Sturmian bounds for H₁₀⁹⁺ as a piece of the honeycomb lattice

Nuclei 1–10, each of charge 1, are fixed in the xy plane at (0,0), (0,2), (0,4), (0,6), (1,1), (1,3), (1,5), (3,1), (3,3) and (3,5), with x in units of 0.3 and y in units of 0.3√3. An electron in ℝ³, at distances r₁, …, r₁₀ from them, has H = −½Δ − 1/r₁ − … − 1/r₁₀ in atomic units. We enclose its ground energy E.

Bounds are rounded outwards (lower ones down, upper ones up), and the ratios Mv/v up for E's lower bound and down for its upper one. Gaps and percentages of −E come from the printed bounds.

The point group C₂v makes the sites within {1,4}, {2,3}, {5,7} and {8,10} equivalent. The table gives the distances Rᵢⱼ, the potential of the other charges Zⱼ, and ⟨H⟩ (rounded up) in each nucleus's own 1s orbital. Distances, overlaps and matrices are shown rounded, but used unrounded.
site | to 1,4 | to 2,3 | to 5,7 | to 6 | to 8,10 | to 9 | Σ Zⱼ/Rᵢⱼ | 1s energy
1 | 3.12 | 1.04, 2.08 | 0.6, 2.62 | 1.59 | 1.04, 2.75 | 1.8 | 6.32 | −5.38
2 | 1.04, 2.08 | 1.04 | 0.6, 1.59 | 0.6 | 1.04, 1.8 | 1.04 | 8.85 | −6.62
5 | 0.6, 2.62 | 0.6, 1.59 | 2.08 | 1.04 | 0.6, 2.16 | 1.2 | 8.75 | −6.31
6 | 1.59 (×2) | 0.6 (×2) | 1.04 (×2) | – | 1.2 (×2) | 0.6 | 9.85 | −6.98
8 | 1.04, 2.75 | 1.04, 1.8 | 0.6, 2.16 | 1.2 | 2.08 | 1.04 | 7.25 | −5.95
9 | 1.8 (×2) | 1.04 (×2) | 1.2 (×2) | 0.6 | 1.04 (×2) | – | 8.29 | −6.59
Site 6 gives E ≤ −6.98, and merging all 10 units of charge gives E ≥ −50.

In the inner product of −½Δ + k²/2, k/rᵢ = Σₙ Pᵢₙ/n, where Pᵢₙ projects on the n² Sturmians of shell n about site i (hydrogen orbitals, all with exponent k). So H ≥ −k²/2 exactly when K = Σ ZᵢPᵢₙ/n is at most k (Birman–Schwinger). Past shell N, replacing 1/n by 1/(N+1) raises K and gives a lower bound on E, while replacing it by 0 gives an upper bound. As Σₙ Pᵢₙ = 1, either leaves a finite matrix.

For N = 1, K ≤ 5 + ½Σ ZᵢPᵢ₁, and that sum's nonzero eigenvalues are those of Mᵢⱼ = S(Rᵢⱼ)Zⱼ, with the overlap S(R) = (1+kR)e^(−kR). For a positive v, the top one lies between the least and greatest (Mv)ᵢ/vᵢ (Collatz–Wielandt). At k = 5.8, S(0.6) = 0.138, S(1.04) = 0.017, S(1.2) = 0.0076, S(1.59) = 0.0010 and the rest are under 0.0005. Here are M, with its columns summed over equivalent sites, and a v:
M | 1,4 | 2,3 | 5,7 | 6 | 8,10 | 9 | v | Mv/v
1 | 1.000 | 0.017 | 0.138 | 0.001 | 0.017 | <0.001 | 1 | 1.174
2 | 0.017 | 1.017 | 0.139 | 0.138 | 0.017 | 0.017 | 1 | 1.346
5 | 0.138 | 0.139 | 1.000 | 0.017 | 0.138 | 0.008 | 1 | 1.440
6 | 0.002 | 0.276 | 0.034 | 1 | 0.015 | 0.138 | 1 | 1.466
8 | 0.017 | 0.017 | 0.138 | 0.008 | 1.000 | 0.017 | 1 | 1.197
9 | 0.001 | 0.034 | 0.015 | 0.138 | 0.034 | 1 | 1 | 1.222
So K ≤ 5 + 1.466/2 ≤ 5.8, and E ≥ −16.82.
For the upper bound, K ≥ Σ ZᵢPᵢ₁. At k = 2.75, S(0.6) = 0.509, S(1.04) = 0.221, S(1.2) = 0.159, S(1.59) = 0.068, S(1.8) = 0.042, S(2.08) = 0.022, S(2.16) = 0.018, S(2.62) = 0.0062, S(2.75) = 0.0045 and S(3.12) = 0.0018. Here are M, with its columns summed over equivalent sites, and a v:
M | 1,4 | 2,3 | 5,7 | 6 | 8,10 | 9 | v | Mv/v
1 | 1.002 | 0.244 | 0.515 | 0.068 | 0.226 | 0.042 | 3 | 2.877
2 | 0.244 | 1.221 | 0.577 | 0.509 | 0.264 | 0.221 | 6 | 2.778
5 | 0.515 | 0.577 | 1.022 | 0.221 | 0.527 | 0.159 | 5 | 2.913
6 | 0.136 | 1.018 | 0.443 | 1 | 0.317 | 0.509 | 7 | 2.791
8 | 0.226 | 0.264 | 0.527 | 0.159 | 1.022 | 0.221 | 4 | 2.799
9 | 0.084 | 0.443 | 0.317 | 0.509 | 0.443 | 1 | 5 | 2.965
So K reaches 2.778 ≥ 2.75, and E ≤ −3.78125.

More shells, with k tuned, give these bounds in interval arithmetic. Only functions invariant under C₂v are needed, as the ground state is positive.
N | functions | tail 10/(N+1) | lower | upper | gap/(−E) | time
1 | 6 | 5 | −16.2 | −3.9 | 134% | 30 ms
2 | 22 | 10/3 | −10.8 | −6.0 | 52% | 20 ms
3 | 54 | 5/2 | −9.66 | −7.59 | 23% | 20 ms
4 | 106 | 2 | −9.35 | −8.48 | 9.5% | 30 ms
6 | 292 | 10/7 | −9.23 | −9.09 | 1.5% | 70 ms
8 | 620 | 10/9 | −9.207 | −9.174 | 0.36% | 0.2 s
12 | 1862 | 10/13 | −9.2010 | −9.1937 | 0.079% | 2.9 s
From N = 8 to 12 the gap falls like N^−3.7. The upper bound passes site 6's −6.98 by N = 3. An uncertified Ritz calculation in 430 Gaussians gives −9.1980.

A cut only misprices the weight beyond it. Here, uncertified, are the N = 12 trial state's weights ⟨Pᵢₙ⟩ in percent, the Gaussians' ⟨1/rᵢ⟩ = −∂E/∂Zᵢ, and the same derivative of the N = 2 lower bound.
site | n=1 | 2 | 3 | 4 | 5 | 6 | n>6 | ⟨1/rᵢ⟩ | at N=2
1 | 1.4 | 7.1 | 18.0 | 25.4 | 23.0 | 14.1 | 11.0 | 0.680 | 1.27
2 | 23.1 | 37.0 | 26.5 | 9.7 | 2.3 | 0.6 | 0.8 | 1.42 | 1.83
5 | 11.0 | 22.8 | 28.3 | 21.7 | 10.3 | 3.4 | 2.5 | 1.07 | 1.65
6 | 45.2 | 38.7 | 12.8 | 2.0 | 0.9 | 0.1 | 0.3 | 1.85 | 2.21
8 | 5.0 | 17.5 | 29.6 | 26.2 | 13.4 | 4.7 | 3.6 | 0.903 | 1.39
9 | 20.3 | 40.9 | 29.5 | 6.8 | 1.4 | 0.5 | 0.6 | 1.40 | 1.65
So ⟨−½Δ⟩ ≈ −9.198 + 2×0.680 + 2×1.42 + 2×1.07 + 1.85 + 2×0.903 + 1.40 ≈ 2.2. Cutting only some sites from 8 shells to 2 drops the lower bound from −9.207 to −9.773 for {1,4} (6.2% of −E), −9.527 for {8,10} (3.5%), −9.453 for {5,7} (2.7%), −9.293 for {2,3} (0.94%), −9.237 for {9} (0.33%) and −9.219 for {6} (0.13%).

Changing the charge of {9}, at N = 8:
charge | E
0.25 | [−8.238, −8.202]
0.5 | [−8.545, −8.511]
0.75 | [−8.867, −8.834]
1 | [−9.207, −9.174]
1.25 | [−9.569, −9.535]
1.5 | [−9.957, −9.920]
E is concave in it, with slope −⟨1/r₉⟩. So the chords from 1 to 0.5 and 1.5 prove 1.2 ≤ ⟨1/r₉⟩ ≤ 1.57.